A ±J spin glass on the square lattice, repeating every 25 sites

The infinite square lattice consists of the integer points (x, y), with metric R² = x² + y². Spins σ = ±1 have H = −Σ J σσ′, with bonds on the pairs at R² = 1. The couplings have periods (5,0) and (0,5). Counting x from 0 along each row, the rows y = 0 to 4 of a cell are abcde, fghij, klmno, pqrst, uvwxy. Two letters name a bond, which may cross into the next cell. Unless listed, J = 1.

Sample 1: J = −1 on ab, bv, di, ej, ey, gh, in, lm, qv, st, sx, uv, uy, wx.
Sample 2: J = −1 on ab, af, au, bv, dx, fj, kl, lq, pt, st, uy, vw, wx.
Sample 3: J = −1 on ab, dx, ej, kl, ko, mn, no, ns, pt, pu, qv, rw, sx, ty, uy, xy.
Sample 4: J = −1 on ae, di, fg, hi, mn, no, sx.

Bound each sample's ground-state energy per cell, E₀, over all configurations of the infinite lattice.

Per cell, E = −S + 2W, where S is the sum of the strengths |J|, and W is that sum over the broken (positive) terms. A loop with a negative product of J is frustrated: it must break a bond. If such loops are weighted so that those through each term add to at most its strength, their total weight is at most W. Those tried here repeat no letter, and loops must close in the infinite lattice.

Sample 1 has S = 50. Its shortest candidates have 4 terms (abgf, abvu, aejf, bchg, bcwv, cdih, cdxw, deyx, hinm, ijon, lmrq, nots, ptyu, qrwv), and the best weights give W ≥ 8.
The certificate puts weight 1 on abvu, aejf, bchg, deyx, hinm, nots, ptyu, qrwv. So E₀ ≥ −50 + 2·8 = −34.
Setting σ = +1 only on a, c, d, e, h, m, n, r, s, u, v, w breaks af, bc, dx, hi, no, pu, qr, uv, so W = 8 and E₀ = −34. A ground state can break terms with spare strength only at zero density, and here these are cd, cw, di, fg, fk, gl, ij, jo, kl, ko, kp, lm, lq, mr, pq, rs, sx, wx.

Sample 2 has S = 50. Its shortest candidates have 4 terms (abvu, deyx, fglk, fjok, kotp, lmrq, nots, qrwv, rsxw, styx), and the best weights give W ≥ 6.
The certificate puts weight 1 on abvu, deyx, fglk, lmrq, nots, rsxw. So E₀ ≥ −50 + 2·6 = −38.
Setting σ = +1 only on a, k, p, q, t, u, v, x, y, and reversing all spins with each step of (5,0), breaks au, ey, fk, ot, qr, sx, so W = 6 and E₀ = −38.

Sample 3 has S = 50. Its shortest candidates have 4 terms (abgf, abvu, aejf, aeyu, cdxw, deji, fglk, fjok, hinm, ijon, klqp, styx), and the best weights give W ≥ 8.
The certificate puts weight 1 on abgf, aeyu, cdxw, deji, fjok, hinm, klqp, styx. So E₀ ≥ −50 + 2·8 = −34.
Setting σ = −1 only on a, f, k, n, u, v, w, x, y, and reversing all spins with each step of (5,0) or (0,5), breaks au, dx, ej, fg, in, ko, kp, xy, so W = 8 and E₀ = −34. Strength is spare on bc, bv, ch, gh, gl, lm, mr, no, ns, ot, pt, pu, qr, qv, rs, rw, uv, vw.

Sample 4 has S = 50. Its shortest candidates have 4 terms (abgf, aejf, aeyu, deji, fglk, ijon, mnsr, nots, rsxw, styx), and the best weights give W ≥ 5.
The certificate puts weight 1 on aeyu, deji, fglk, nots, rsxw. So E₀ ≥ −50 + 2·5 = −40.
Setting σ = +1 only on i, n breaks ae, fg, ij, ns, sx, so W = 5 and E₀ = −40.

All this took 0.3 s, with the cell's loops already listed.